A local energy with a node for a cosh-type well in four-dimensional hyperbolic space

(a) A particle in four-dimensional hyperbolic space of curvature −1 has H = −∇² + V with V = cosh²r − 10 sech⁴r (ħ²/2m = 1), where r is the distance from a fixed point. E₀ < E₁ < … are its levels among radial states. Bound the excited level E₁.
(b) As in (a), with V = cosh²r − 16 sech⁴r.

Bounds are rounded outwards (lower ones down, upper ones up). Gaps and percentages come from the rounded numbers as printed.

(a) Here ∇²ψ = ψ″ + 3ψ′ coth r, with weight sinh³r. Put y = sech²r ∈ (0, 1], so that y′ = −2y tanh r, tanh²r = 1 − y and V = 1/y − 10y².

Let ξ = P exp(−∫W dr) have one node. States that vanish at ξ's node form a subspace of codimension one, on which Barta's argument works on each side, so E₁ ≥ inf U with U = Hξ/ξ = V + div W − W² + (2WP′ − ∇²P)/P and div W = W′ + 3W coth r. W is chosen to cancel the pole, and primes mean d/dr.

Take P = y − 1/2 and W = (5/2) tanh r. Then
  2WP′ − ∇²P = 16y² − 8y = 16y(y − 1/2)
  V + div W − W² = 1/y + 5/4 + 35y/4 − 10y²
  U = 1/y + 5/4 + 99y/4 − 10y²
  y(U − 21/2) = 1 − 37y/4 + 99y²/4 − 10y³ = (y − 1/4)²(59/4 − 10y) + 5(y − 1/8)² ≥ 0
so E₁ ≥ 21/2 = 10.5.

Take P = y − 1/2 and W = (15/4 − 5y/2) tanh r. Then
  2WP′ − ∇²P = −13y + 31y² − 10y³ = (26y − 10y²)(y − 1/2)
  V + div W − W² = 1/y − 45/16 + 545y/16 − 85y²/2 + 25y³/4
  U = 1/y − 45/16 + 961y/16 − 105y²/2 + 25y³/4
  y(U − 5981/512) = 1 − 7421y/512 + 961y²/16 − 105y³/2 + 25y⁴/4 = (y − 3/20)²[(1 − y)(355/8 − 25y/4) + 17/512] + (167/512)(y − 1/20)² ≥ 0
so E₁ ≥ 5981/512 > 11.68.

Upper bound. The eigenvalues of H on any two-dimensional subspace, its Ritz values, lie above E₀ and E₁ in turn. Take φ = (sech r)^(7/2) and the orthogonal χ = (y − 1/2)φ. Matrix elements are taken as (g, Hh) = ∫(g′h′ + Vgh). Averaging over the normalized φ², ⟨yⁿ⁺¹⟩/⟨yⁿ⟩ = (n + 2)/(n + 4), so ⟨1/y⟩ = 3, ⟨y⟩ = 1/2, ⟨y²⟩ = 3/10, ⟨y³⟩ = 1/5 and ⟨y⁴⟩ = 1/7. Then
  (φ, Hφ) = ⟨1/y + 49/4 − 49y/4 − 10y²⟩ = 3 + 49/4 − 49/8 − 3 = 49/8
  (φ, Hχ) = ⟨−1/(2y) − 41/8 + 203y/8 − 57y²/4 − 10y³⟩ = −3/2 − 41/8 + 203/16 − 171/40 − 2 = −17/80
  (χ, Hχ) = ⟨1/(4y) + 33/16 − 341y/16 + 47y² − 81y³/4 − 10y⁴⟩ = 3/4 + 33/16 − 341/32 + 141/10 − 81/20 − 10/7 = 871/1120
  ‖χ‖² = ⟨1/4 − y + y²⟩ = 1/4 − 1/2 + 3/10 = 1/20
The Ritz values solve (E − 49/8)(E − 871/56) = 289/320, so E₀ ≤ 607/56 − √((33/7)² + 289/320) < 6.04 and E₁ ≤ 607/56 + √((33/7)² + 289/320) < 15.65.

So 11.68 ≤ E₁ ≤ 15.65, a gap of 48% of the spacing E₁ − E₀ (8.22). Numerically (uncertified) E₁ ≈ 14.020. On the same scale the lower bounds 10.50 and 11.68 miss it by 43% and 28%, and the upper by 20%.

(b) Put y = sech²r ∈ (0, 1], so that y′ = −2y tanh r, tanh²r = 1 − y and V = 1/y − 16y².

Take P = y − 1/2 and W = (5/2) tanh r. Then
  2WP′ − ∇²P = 16y² − 8y = 16y(y − 1/2)
  V + div W − W² = 1/y + 5/4 + 35y/4 − 16y²
  U = 1/y + 5/4 + 99y/4 − 16y²
  y(U − 41/4) = 1 − 9y + 99y²/4 − 16y³ = 16(y − 1/4)²(1 − y) + 3y²/4 ≥ 0
so E₁ ≥ 41/4 = 10.25.

Take P = y − 1/2 and W = (63/16 − 19y/4 + 15y²/4) tanh r. Then
  2WP′ − ∇²P = −55y/4 + 163y²/4 − 34y³ + 15y⁴ = (55y/2 − 53y²/2 + 15y³)(y − 1/2)
  V + div W − W² = 1/y − 945/256 + 13337y/256 − 247y²/2 + 3407y³/32 − 795y⁴/16 + 225y⁵/16
  U = 1/y − 945/256 + 20377y/256 − 150y² + 3887y³/32 − 795y⁴/16 + 225y⁵/16
  y(U − 23/2) = 1 − 3889y/256 + 20377y²/256 − 150y³ + 3887y⁴/32 − 795y⁵/16 + 225y⁶/16 = (y − 5/6)²[(y − 1/6)²[(225/16)(y − 23/30)² + 87583/2112] + (2809/264)(y − 10/159)²] + 59/5184 + 17y/432 + y²/8 ≥ 0
so E₁ ≥ 23/2 = 11.5.

Upper bound. Take φ = sech⁴r and the orthogonal χ = (y − 5/9)φ. Averaging over the normalized φ², ⟨yⁿ⁺¹⟩/⟨yⁿ⟩ = (2n + 5)/(2n + 9), so ⟨1/y⟩ = 7/3, ⟨y⟩ = 5/9, ⟨y²⟩ = 35/99, ⟨y³⟩ = 35/143 and ⟨y⁴⟩ = 7/39. Then
  (φ, Hφ) = ⟨1/y + 16 − 16y − 16y²⟩ = 7/3 + 16 − 80/9 − 560/99 = 125/33
  (φ, Hχ) = ⟨−5/(9y) − 71/9 + 296y/9 − 136y²/9 − 16y³⟩ = −35/27 − 71/9 + 1480/81 − 4760/891 − 560/143 = −664/3861
  (χ, Hχ) = ⟨25/(81y) + 310/81 − 2479y/81 + 4676y²/81 − 164y³/9 − 16y⁴⟩ = 175/243 + 310/81 − 12395/729 + 163660/8019 − 5740/1287 − 112/39 = 21608/34749
  ‖χ‖² = ⟨25/81 − 10y/9 + y²⟩ = 25/81 − 50/81 + 35/99 = 40/891
The Ritz values solve (E − 125/33)(E − 2701/195) = 55112/83655, so E₀ ≤ 6306/715 − √((10793/2145)² + 55112/83655) < 3.73 and E₁ ≤ 6306/715 + √((10793/2145)² + 55112/83655) < 13.92.

So 11.50 ≤ E₁ ≤ 13.92, a gap of 27% of the spacing E₁ − E₀ (9.04). Numerically (uncertified) E₁ ≈ 12.718. On the same scale the lower bounds 10.25 and 11.50 miss it by 27% and 13%, and the upper by 13%.